Closed walks for free fermions on an infinite square tube

Each site has one fermion mode, and the number of particles is free. H is the sum of h over all shifts of the site numbers by multiples of 4. Enclose the ground-state energy per cell, e₀, for
  h = (−c₁†c₂ − c₁†c₄ − c₁†c₅ − c₂†c₃ − c₂†c₆ − c₃†c₄ − c₃†c₇ − c₄†c₈ + h.c.)

Bounds, including intermediate ones, are rounded outwards (lower ones down, upper ones up). Percentages come from the rounded numbers as printed.

Let T be the one-particle matrix, with traces per cell. Filling its negative levels gives e₀ = (tr T − S)/2, with S = tr |T|. S is bounded through the traces of powers of T, which are sums over closed walks. Here tr T = 0. Applied to each site's unit vector, T, T² and T³ give the nonzero amplitudes (with × marking repeats)
  site 1 (and 2, 3, 4, in another order): {−1 ×4}, {1 ×2, 2 ×5, 4}, {−10 ×2, −9 ×2, −6 ×2, −3 ×4, −1 ×2}
Their squared norms add up to tr T² = 4·4 = 16, tr T⁴ = 4·38 = 152 and tr T⁶ = 4·472 = 1888. By Hölder's inequality, √((tr T²)³/tr T⁴) ≤ S ≤ √(n tr T²) for n sites. That is √(16³/152) ≤ S ≤ √(4·16), or 5.1910 ≤ S ≤ 8.

By the rows' sums of absolute values, every level has a size x between 0 and 4. Sum over the levels a polynomial that is nonnegative there, and whose only odd power is x:
  (2x − 3)²(4 − x)(x + 7) = −4x⁴ + 139x² − 363x + 252, so S ≤ (−4·152 + 139·16 + 252·4)/363 = 2624/363 ≤ 7.2287
  (x² − 5x + 5)²(x² + 10x + 30) = x⁶ − 35x⁴ + 575x² − 1250x + 750, so S ≤ (1888 − 35·152 + 575·16 + 750·4)/1250 = 7.0144
  x(2x − 5)²(4 − x)(36x² + 324x + 845) = −144x⁶ + 4504x⁴ − 56325x² + 84500x, so S ≥ (144·1888 − 4504·152 + 56325·16)/84500 ≥ 5.7806
Finally, e₀ = −S/2.

Hence −3.5072 ≤ e₀ ≤ −2.8903, a gap of 21% of the upper bound's depth below the spectrum's mean (at 0). A grid of wavevectors gives −3.273 (uncertified).